Six spin-½ electrons on Haldane's sphere at 2l = 5 with V₀ repulsion, total spin 1

N = 6 spin-½ electrons share the 6 orbitals of one Landau level on a sphere, a finite shell with l = 5/2. That is the value 2l = N − 1 of the ferromagnetic ν = 1 state. With n_m the number of pairs of angular momentum 2l − m (spin triplets for odd m, singlets otherwise), and Haldane's pseudopotentials V_m as coefficients,
H = n₀.
Bound the lowest energy E with total spin S = 1.

After allowing for any numerical error, bounds are rounded outwards (lower ones down, upper ones up), and the certificate's constant down. Gaps come from the printed numbers.

The 6 numbers n_m ≥ 0 sum to 15, of which S(S + 1)/2 + 3N(N − 2)/8 = 10 are triplets. Spread evenly over the pair states they give 2.619, the mean energy of all 189 states with S = S_z = 1. The best S = 1 vector in 29 occupation states (30 ms) gives E ≤ 0.945. Gaps to the upper bound are given as shares of the 1.674 gained below that mean.

Minimizing ⟨H⟩ over mean n_m, under conditions that every state obeys, bounds E from below. The rank-k density multipole has the square G_k = 6 + 2 Σ R_k(m) n_m ≥ 0, where the 6j symbol in R_k(m) = 6(−1)^m{5/2 5/2 5−m; 5/2 5/2 k} makes it a polynomial in x = (5 − m)(6 − m)/17.5 − 1: R₁ = x, R₂ = (105 x² + 6 x − 35)/64. The spin density gives G′_k = 18 + 2 (Σ_triplet − 3 Σ_singlet) R_k n_m ≥ 0.
The G_k with k ≤ 2 leave the bound at the trivial 0.
With G₁, …, G₃ alone, the minimum 0.119 has n₀ = 5/42, n₁ = 115/14, n₂ = 13/6, n₃ = 25/14 and n₄ = 19/7, where R₃ ≈ 0.119, −0.452, 0.376, 0.414, −0.314 and G₁ = G₂ = G₃ = 0.
Each row gives the bound, and the multipole that its minimum violates most (relative to its constant term), both from unrounded n_m.
conditions | E ≥ | gap | worst multipole | time
G_k, k ≤ 2 | 0.000 | 56% | G₃ = −2.9 | <1 ms
G_k, k ≤ 3 | 0.119 | 49% | all ≥ 0 | <1 ms
all G_k, G′_k | 0.119 | 49% | all ≥ 0 | <1 ms

A rounded certificate for the full linear program subtracts
0.3264 G₁ + 0.2546 G₂ + 0.125 G₃ − 0.0476 (triplets − 10)
from H, leaving the constant −4.71200 and pair energies ≥ 0.32203. So E ≥ 15·0.32203 − 4.71200 ≥ 0.118. The best trial state's excess of 0.827 over that sits, by unrounded values, in G₂ (34%), G₃ (33%), G₁ (27%) and n₅ (6%). The unrounded certificate, which isn't printed, proves the stronger 0.119.

For cubic O, O†O + OO† has no three-body part, so it constrains the n_m too. Its positivity for O = a†a†a† (T1: 10 blocks up to 2×2, 20 ms) gives 0.667 (gap 17%). Adding O = a†a†a (T2: 15 blocks up to 6×6, 40 ms) gives 0.742 (gap 12%). In all, 0.742 ≤ E ≤ 0.945, with the lower bound from the run with T2, whose own certificate isn't printed.

The mean n_m at each optimum, and the structure factor from all the unrounded n_m (uncertified):
m | x | spread evenly | linear program | + T1, T2 | best trial
0 | 0.71 | 2.62 | 0.12 | 0.74 | 0.94
1 | 0.14 | 6.00 | 8.21 | 7.18 | 6.94
2 | −0.31 | 1.67 | 2.17 | 2.41 | 2.49
3 | −0.66 | 3.33 | 1.79 | 2.52 | 2.64
4 | −0.89 | 0.71 | 2.71 | 1.84 | 1.56
5 | −1.00 | 0.67 | 0 | 0.31 | 0.42
G_k/6 for k = 1, …, 5, linear program: 0, 0, 0, 0.44, 1.45.
+ T1, T2: 0.07, 0.15, 0.30, 0.57, 1.08.
Best trial: 0.11, 0.18, 0.36, 0.63, 0.96.

The same conditions, spin by spin:
S | E ≥ | E ≤
0 | 0.891 | 1.272
1 | 0.742 | 0.945
2 | 0.445 | 0.524
3 | 0.000 | 0.001
So the ground state has S = 3.